The ground-state spin of Fe₈ as a centred wheel with 7 spokes

Sites 1…7 are Fe³⁺ (s = 5/2); site 8 is Fe²⁺ (s = 2). H = Σ J Sᵢ·Sⱼ over 14 bonds (model values, cm⁻¹):
J = 60 on 1–2, 1–7, 2–3, 3–4, 4–5, 5–6, 6–7
J = 10 on 1–8, 2–8, 3–8, 4–8, 5–8, 6–8, 7–8
Without diagonalizing, which total spin from 1/2 to 39/2 has the least energy E(S)? M is the total Sᶻ.

Bounds, including those in the coupled state's steps, are rounded outwards (lower ones down, upper ones up). Differences and the percentage come from the printed bounds.

Lieb–Mattis fails on the loop 1–2–8–1, with its 3 antiferromagnetic bonds. A best collinear state turns 2, 3, 5, 7 down and frustrates 1–8, 2–3, 4–8, 6–8, for an energy −2975 + 2×525 = −1925 and |M| = 1/2.

S(A) sums the spins on the sites A, and a ⊗ b → c gives the sizes of two spins and of their sum. In a coupled state Sᵢ acts as gᵢS(A) (projection theorem), with g = 1 at first. Joining A to B adds the energy K times the product S(A)·S(B), where K = Σ J gᵢgⱼ over the bonds between them:
  Align S(5,8) to 9/2: g = 4/9 for s = 2 and 5/9 for s = 5/2, inner bonds 10×5 = 50.
  S(5,8) with S₆, 9/2 ⊗ 5/2 → 2: product (6 − 24.75 − 8.75)/2 = −13.75, K = 60×(5/9) + 10×(4/9) = 340/9, energy −4675/9; g scales by (24.75 − 13.75)/6 = 11/6 and −5/6.
  S₃ with S(5,6,8), 5/2 ⊗ 2 → 9/2: product (24.75 − 8.75 − 6)/2 = 5, K = 10×(22/27) = 220/27, energy 1100/27; g scales by (8.75 + 5)/24.75 = 5/9 and 4/9.
  S(3,5,6,8) with S₄, 9/2 ⊗ 5/2 → 2: product (6 − 24.75 − 8.75)/2 = −13.75, K = 60×(5/9) + 60×(110/243) + 10×(88/243) = 15580/243, energy < −881.5843; g scales by (24.75 − 13.75)/6 = 11/6 and −5/6.
  S₂ with S(3,4,5,6,8), 5/2 ⊗ 2 → 1/2: product (0.75 − 8.75 − 6)/2 = −7, K = 60×(55/54) + 10×(484/729) = 49390/729, energy < −474.2524; g scales by (8.75 − 7)/0.75 = 7/3 and −4/3.
  S₁ with S(2…6,8), 5/2 ⊗ 1/2 → 2: product (6 − 8.75 − 0.75)/2 = −1.75, K = 60×(7/3) + 10×(−1936/2187) > 131.14769, energy < −229.5084; g scales by (8.75 − 1.75)/6 = 7/6 and −1/6.
  S(1…6,8) with S₇, 2 ⊗ 5/2 → 1/2: product (0.75 − 6 − 8.75)/2 = −7, K = 60×(7/6) + 60×(−110/729) + 10×(968/6561) > 62.42188, energy < −436.9531.
So min E ≤ 50 − 4675/9 + 1100/27 − 881.5843 − 474.2524 − 229.5084 − 436.9531 < −2451.0, with S = 1/2. A matrix-product state certifies E(3/2) ≤ −2839.8. Any sector with a lower bound above that is out.

Split H − 260M into solvable pieces, whose minima add up to a lower bound. M′ is a piece's own M:
  55 S₁·S₂ − 110M′ is least at 5/2 ⊗ 5/2 → 1: 55×(−7.75) − 110×1 = −536.25; likewise S₁·S₇, S₂·S₃, S₃·S₄, S₄·S₅, S₅·S₆ and S₆·S₇
  2.5 S(1,2,8)² − 20M′ is least at spin 3: 2.5×12 − 20×3 = −30; likewise S(1,7,8)², S(2,3,8)², S(3,4,8)², S(4,5,8)², S(5,6,8)² and S(6,7,8)²
Bonds in several pieces get their full J: 55 + 5 = 60 on 1–2; 2×5 = 10 on 1–8 (and bonds equivalent by symmetry). The pieces' fields total 2×110 + 2×20 = 260 on 1…7; 7×20 = 140 on 8. The field missing on single spins costs at most 120×2 = 240. Subtract the squares' s(s+1) terms, 411.25. The sum is −7×536.25 − 7×30 − 240 − 411.25 = −4615, so at M = S, E(S) ≥ −4615 + 260S. That reaches −2839.8 at S ≈ 6.83, and excludes S ≥ 15/2.

A moment bound minimizes ⟨H⟩ requiring only ⟨O†O⟩ ≥ 0 for spin polynomials O of a given degree (at degree 3, scalars and vectors on connected sites), and that S² acts as S(S+1) in the moments used. Optimality adds two facts about a sector's lowest state: ⟨[H, Sᵢ·Sⱼ×Sₖ]⟩ = 0, and ⟨[O, [H, O]]⟩ ≥ 0 for O = Σ c Sᵢ·Sⱼ. Certified bounds on E(S) (costs are for S = 3/2), with a dash where one wasn't run:
S | multiplets | degree 1 (4 moments, <0.1 s) ≥ | degree 2 (44, 0.1 s) ≥ | + optimality (44, 0.1 s) ≥ | + degree 3 (227, 0.9 s) ≥ | trial ≤
1/2 | 4640 | −3309.0 | −2845.7 | −2843.8 | −2843.8 | −2805.1
3/2 | 8750 | −3319.4 | −2862.2 | −2861.0 | −2849.6 | −2839.8
5/2 | 11,900 | −3294.4 | −2837.3 | −2836.0 | −2825.7 | −2814.8
7/2 | 13,825 | −3236.3 | −2770.7 | – | – | –
9/2 | 14,455 | −3145.3 | −2672.4 | – | – | –
11/2 | 13,910 | −3021.7 | −2541.7 | – | – | –
13/2 | 12,460 | −2865.3 | −2375.7 | – | – | –
At S = 1/2 the degree 3 minimization didn't converge, so the previous column's bound is repeated.
The spins not listed are already excluded.

Degree 1 removes none; degree 2 removes S = 5/2 to 13/2; optimality removes none; degree 3 removes none. E(3/2) is enclosed to 9.8 cm⁻¹ (0.35% of 2839.8). The bounds don't decide between S = 1/2 and 3/2. The trial energy for S = 1/2 is 34.7 cm⁻¹ above that for 3/2, and E(1/2) is enclosed to 38.7.

Uncertified mean ⟨Sᶻᵢ⟩ at M = S = 3/2 in the last relaxation (trial state in brackets): −0.04 (−0.04) on {1…7}, 1.79 (1.80) on {8}. Over all sites they add up to M, apart from rounding.